Classical Heisenberg spins on the stretched triangular lattice, with J₁, J₂, J₃ and J₆

The infinite stretched triangular lattice consists of the integer points (x, y) with x + y even, with metric R² = x² + 5y². Each site has a classical unit vector S in three dimensions, and H = Σ J Sᵢ·Sⱼ, counting each pair once, with couplings labelled by symmetry class.

class | R² | example | pairs per site
1 | 4 | (0,0) to (2,0) | 1
2 | 6 | (0,0) to (1,1) | 2
3 | 14 | (0,0) to (3,1) | 2
6 | 24 | (0,0) to (2,2) | 2

Bound the ground-state energy per site, E₀, for (J₁, J₂, J₃, J₆) = (4, 2, 3, −3), (−8, −7, 4, −2), (8, −6, −5, −4) and (5, 3, 1, 1).

Decimal bounds are rounded outwards (lower ones down, upper ones up). Gaps come from the printed bounds.

The Luttinger–Tisza method relaxes |S| = 1 on every site to ⟨|S|²⟩ = 1 on average. The energy is then a quadratic form in Fourier modes, so E₀ ≥ min λ(k), where λ is Λ = ½ Σ J e^(ik·r), summed over the separations r. Here k·r = ux + vy.
Λ = J₁ cos 2u + 2J₂ cos u cos v + 2J₃ cos 3u cos v + 2J₆ cos 2u cos 2v

Symmetric points of the zone give:
k₁ = (0°, 0°): J₁ + 2J₂ + 2J₃ + 2J₆
k₂ = (90°, 90°): 2J₆ − J₁
k₃ = (0°, 180°): J₁ − 2J₂ − 2J₃ + 2J₆

For (4, 2, 3, −3), in terms of each class's mean C = ⟨Sᵢ·Sⱼ⟩, the energy per site is E = 4C₁ + 4C₂ + 6C₃ − 6C₆ ≥ −20. A squared sum of the spins a, b, c, … of a cluster is never negative, and averaging it over the cluster's symmetry images constrains these means. Brackets give the classes of its pairs. Elaborate squares can do better than simple ones, but are listed only where they match the best bound from λ.
On the triangle a (1,−1), b (0,0), c (3,1) [ab in class 2; bc in 3; ac in 6], ⟨|b + 2c − a|²⟩ = 6 − 2C₂ + 4C₃ − 4C₆, so L₁ = 3 − C₂ + 2C₃ − 2C₆ ≥ 0.
On the parallelogram a (0,0), b (2,0), c (−1,1), d (1,1) [ab, cd in 1; ac, ad, bd in 2; bc in 3], ⟨|a + b + c + d|²⟩ = 4 + 4C₁ + 6C₂ + 2C₃, so L₂ = 2 + 2C₁ + 3C₂ + C₃ ≥ 0. So E + 12 = 2L₁ + 2L₂ + 2(1 − C₆) ≥ 0.
In floating point, λ = 8, −10, −12 at the symmetric points. The least found is −12, at k₃.
Collinear spins at azimuth k·r on the site at r, with k = (0°, 180°), all at polar angle 90° (as whenever none is given), have C = (1, −1, −1, 1) and E = −12. So E₀ = −12. Relative to the size of the upper bound, the gaps were 67% (bonds) and 0 (squares). The lower bound used only ⟨|S|²⟩ = 1, so it holds for every mode. The uniform mode has eigenvalue 8, so at magnetization M, E ≥ −12 + 20M², and a field h ≥ 40, which adds −hM, saturates the spins.

For (−8, −7, 4, −2), E = −8C₁ − 14C₂ + 8C₃ − 4C₆ ≥ −34.
On the sites of L₂, ⟨|a − b − c + d|²⟩ = 4 − 4C₁ − 2C₂ + 2C₃, so L₃ = 2 − 2C₁ − C₂ + C₃ ≥ 0.
On (0,0), (2,0), (1,1) [ab in 1; ac, bc in 2], ⟨|a + b − 2c|²⟩ = 6 + 2C₁ − 8C₂, so L₄ = 3 + C₁ − 4C₂ ≥ 0.
On the sites of L₁, L₅ = ⟨|b + c − a|²⟩ = 3 − 2C₂ + 2C₃ − 2C₆ ≥ 0.
On a (−1,−1), b (0,0), c (2,0), d (1,1) [bc in 1; ab, bd, cd in 2; ac in 3; ad in 6], ⟨|b + d − a − c|²⟩ = 4 − 2C₁ − 2C₂ + 2C₃ − 2C₆, so L₆ = 2 − C₁ − C₂ + C₃ − C₆ ≥ 0. So E + 77/4 = 4L₃ + (3/2)L₄ + (5/4)L₅ + (3/2)L₆ ≥ 0.
Here λ = −18, 4, −6 at the symmetric points. A numerical search suggests the line k = (q, 0). Along it, with t = cos q, λ = 32t³ − 24t² − 38t + 12, which is least at t = 0.9270. The least found is −18.3588, at k = (22°, 0°). A grid of N steps along each reciprocal period misses at most B(2π/N)²/8, where B sums bounds on Λ's second derivatives in those phases. With B = 81, the grids N = 8, 64, 8192 (refined only where needed, in interval arithmetic) have the least λ = −18, −18.3581, −18.35876, and so prove E₀ ≥ −24.3, −18.456, −18.3588.
Coplanar spins with k = (22°, 0°) have C = (0.719340, 0.927184, 0.406737, 0.719340) and E ≤ −18.3587. So −18.3588 ≤ E₀ ≤ −18.3587. The gaps were 85% (bonds), 4.9% (squares) and 0.00054% (Luttinger–Tisza, all from the grid and rounding).

For (8, −6, −5, −4), E = 8C₁ − 12C₂ − 10C₃ − 8C₆ ≥ −38.
On the sites of L₂, ⟨|a + b − c − d|²⟩ = 4 + 4C₁ − 6C₂ − 2C₃, so L₇ = 2 + 2C₁ − 3C₂ − C₃ ≥ 0. So E + 22 = 4L₇ + 6(1 − C₃) + 8(1 − C₆) ≥ 0.
Here λ = −22, −16, 22 at the symmetric points. The least found is −22, at k₁.
Collinear spins with k = (0°, 0°) have C = (1, 1, 1, 1) and E = −22. So E₀ = −22. The gaps were 73% (bonds) and 0 (squares).

For (5, 3, 1, 1), E = 5C₁ + 6C₂ + 2C₃ + 2C₆ ≥ −15. Better, E + 7 = 2L₂ + (1 + C₁) + 2(1 + C₆) ≥ 0.
Here λ = 15, −3, −1 at the symmetric points. A numerical search suggests the line k = (q, 0). Along it, with t = cos q, λ = 8t³ + 14t² − 7, which is least at t = 0. The least found is −7, at k = (90°, 0°).
Coplanar spins with k = (90°, 0°) have C = (−1, 0, 0, −1) and E = −7. So E₀ = −7. The gaps were 114% (bonds) and 0 (squares).